An organic radical with 15 nuclei, in a field

An electron spin 1/2 has H = 100 Sᶻ + Σ A S·I (model values, MHz) with 1 × ³¹P (I = 1/2, A = 60), 2 × ¹H (I = 1/2, A = 50), 4 × ¹H (I = 1/2, A = 20), 2 × ¹⁹F (I = 1/2, A = 10), 4 × ²H (I = 1, A = 8) and 2 × ¹⁹F (I = 1/2, A = −40). Bound the lowest energy E at M = Sᶻ + Σ Iᶻ = −4, 0 and 7.

Bounds are rounded outwards (lower ones down, upper ones up), and the pieces' minima and the coefficients in Hψ/ψ are rounded down. Gains and percentages come from the printed bounds.

A star of bonds has no sign problem, so by Perron–Frobenius each group's total spin K is maximal in the lowest state, K = (1/2, 1, 2, 1, 4, 1). Give each a piece A S·K + βSᶻ − μm, with m = Sᶻ + Kᶻ. These sum to H − μM if Σβ = 100 + 5μ, and then E ≥ μM + the sum of their minima. Their lower Breit–Rabi levels are −A/4 − μm − ½√(A²(K+½)² + 2Aβm + β²), or AK/2 ± β/2 − μm in the stretched states m = ±(K+½). With μ = 0, β = (52, 36, 5, 7, 0, 0) gives E ≥ −54.699 − 59.194 − 31.576 − 11.774 − 20.000 − 20.000 = −197.243 at every M.

Barta's bound is E ≥ min Hψ/ψ for any ψ > 0, with the off-diagonal elements made negative. View a group as 2K qubits with n up, and take ψ = Π zⁿ. To the diagonal energy, flip-flops add −Σ|A|z(2K − n)/2 with the electron up, and −Σ|A|n/(2z) with it down.

M = −4. The basis state Sᶻ = −1/2, Kᶻ = (1/2, 1, 1, −1, −4, −1) gives E ≤ −(100 + 60×1/2 + 50×1 + 20×1 − 10×1 − 8×4 + 40×1)/2 = −99. With μ = −4.6 the minima are:
  A = 60, β = 14, at m = 0: −15 − ½√(60² + 14²) ≥ −45.806
  A = 50, β = 14, at m = −1/2: −12.5 − 2.3 − ½√(75² − 700 + 14²) ≥ −50.581
  A = 20, β = 21, at m = −1/2: −5 − 2.3 − ½√(50² − 420 + 21²) ≥ −32.405
  A = 10, β = 8, at m = −1/2: −2.5 − 2.3 − ½√(15² − 80 + 8²) ≥ −12.029
  A = 8, β = 32, at m = −5/2: −2 − 11.5 − ½√(36² − 1280 + 32²) ≥ −29.625
  A = −40, β = −12, at m = −3/2 (stretched): −20 + 6 − 6.9 ≥ −20.900
So E ≥ −45.806 − 50.581 − 32.405 − 12.029 − 29.625 − 20.900 + 18.4 = −172.946. With z = (1.3, 1.3, 1, 0.34, 0.26, 1), Hψ/ψ is at least:
  electron up, Σn = 5: −206.72 + 69n₁ + 57.5n₂ + 20n₃ + 6.7n₄ + 5.04n₅, least at (0, 0, 0, 0, 3, 2): −191.6
  electron down, Σn = 6: 11 − 53.077n₁ − 44.231n₂ − 20n₃ − 19.706n₄ − 19.385n₅, least at (1, 2, 3, 0, 0, 0): −190.539
So E ≥ −191.6 by Barta. Diagonalizing 318 states certifies [−122.64, −122.63], with ⟨Kᶻ⟩ ≈ (0.27, 0.52, 0.20, −0.68, −3.26, −0.75).

M = 0. The basis state Sᶻ = −1/2, Kᶻ = (1/2, 1, 2, 1, −3, −1) gives E ≤ −(100 + 60×1/2 + 50×1 + 20×2 + 10×1 − 8×3 + 40×1)/2 = −123. With μ = −2.7 the minima are:
  A = 60, β = 31.1, at m = 0: −15 − ½√(60² + 31.1²) ≥ −48.791
  A = 50, β = 11.3, at m = 1/2: −12.5 + 1.35 − ½√(75² + 565 + 11.3²) ≥ −50.892
  A = 20, β = 15.3, at m = 1/2: −5 + 1.35 − ½√(50² + 306 + 15.3²) ≥ −31.219
  A = 10, β = 9.5, at m = 1/2: −2.5 + 1.35 − ½√(15² + 95 + 9.5²) ≥ −11.278
  A = 8, β = 26.8, at m = −3/2: −2 − 4.05 − ½√(36² − 643.2 + 26.8²) ≥ −24.564
  A = −40, β = −7.5, at m = −1/2: 10 − 1.35 − ½√(60² − 300 + 7.5²) ≥ −20.317
So E ≥ −48.791 − 50.892 − 31.219 − 11.278 − 24.564 − 20.317 = −187.061. With z = (1.4, 1.4, 1.4, 1.4, 1.4, 1), Hψ/ψ is at least:
  electron up, Σn = 9: −277.8 + 72n₁ + 60n₂ + 24n₃ + 12n₄ + 9.6n₅, least at (0, 0, 0, 0, 7, 2): −210.6
  electron down, Σn = 10: 11 − 51.429n₁ − 42.858n₂ − 17.143n₃ − 8.572n₄ − 6.858n₅, least at (1, 2, 4, 2, 1, 0): −218.719
So E ≥ −218.719 by Barta. Diagonalizing 526 states certifies [−140.38, −140.37], with ⟨Kᶻ⟩ ≈ (0.38, 0.76, 1.31, 0.08, −1.31, −0.85).

M = 7. The basis state Sᶻ = −1/2, Kᶻ = (1/2, 1, 2, 1, 4, −1) gives E ≤ −(100 + 60×1/2 + 50×1 + 20×2 + 10×1 + 8×4 + 40×1)/2 = −151. With μ = 6 the minima are:
  A = 60, β = 56, at m = 0: −15 − ½√(60² + 56²) ≥ −56.037
  A = 50, β = 42, at m = 1/2: −12.5 − 3 − ½√(75² + 2100 + 42²) ≥ −64.206
  A = 20, β = 8, at m = 3/2: −5 − 9 − ½√(50² + 480 + 8²) ≥ −41.587
  A = 10, β = 8, at m = 1/2: −2.5 − 3 − ½√(15² + 80 + 8²) ≥ −15.105
  A = 8, β = −7, at m = 7/2: −2 − 21 − ½√(36² − 392 + 7²) ≥ −38.436
  A = −40, β = 23, at m = −1/2: 10 + 3 − ½√(60² + 920 + 23²) ≥ −22.529
So E ≥ −56.037 − 64.206 − 41.587 − 15.105 − 38.436 − 22.529 + 42 = −195.9. With z = (2.5, 2.86, 8.65, 18.3, 23.1, 1), Hψ/ψ is at least:
  electron up, Σn = 16: −1537.2 + 105n₁ + 96.5n₂ + 96.5n₃ + 96.5n₄ + 96.4n₅, least at (0, 2, 4, 0, 8, 2): −187
  electron down, Σn = 17: 11 − 42n₁ − 33.742n₂ − 11.157n₃ − 5.274n₄ − 4.174n₅, least at (1, 2, 4, 2, 8, 0): −187.052
So E ≥ −187.052 by Barta. Diagonalizing 67 states certifies [−161.3149, −161.3148], with ⟨Kᶻ⟩ ≈ (0.48, 0.97, 1.98, 1.00, 3.99, −0.97).

Each bound's distance from the upper end of E's enclosure, relative to that end's gain below the basis state. The last two bounds optimize a log ψ that is quadratic in the n's:
M | gain | pieces | Barta | quadratic, lower | quadratic, upper
−4 | 23.63 | 213% | 292% | −126.19 (15%) | −122.44 (0.80%)
0 | 17.37 | 269% | 451% | −145.32 (28%) | −140.08 (1.7%)
7 | 10.3148 | 335% | 250% | −161.338 (0.22%) | −161.3128 (0.019%)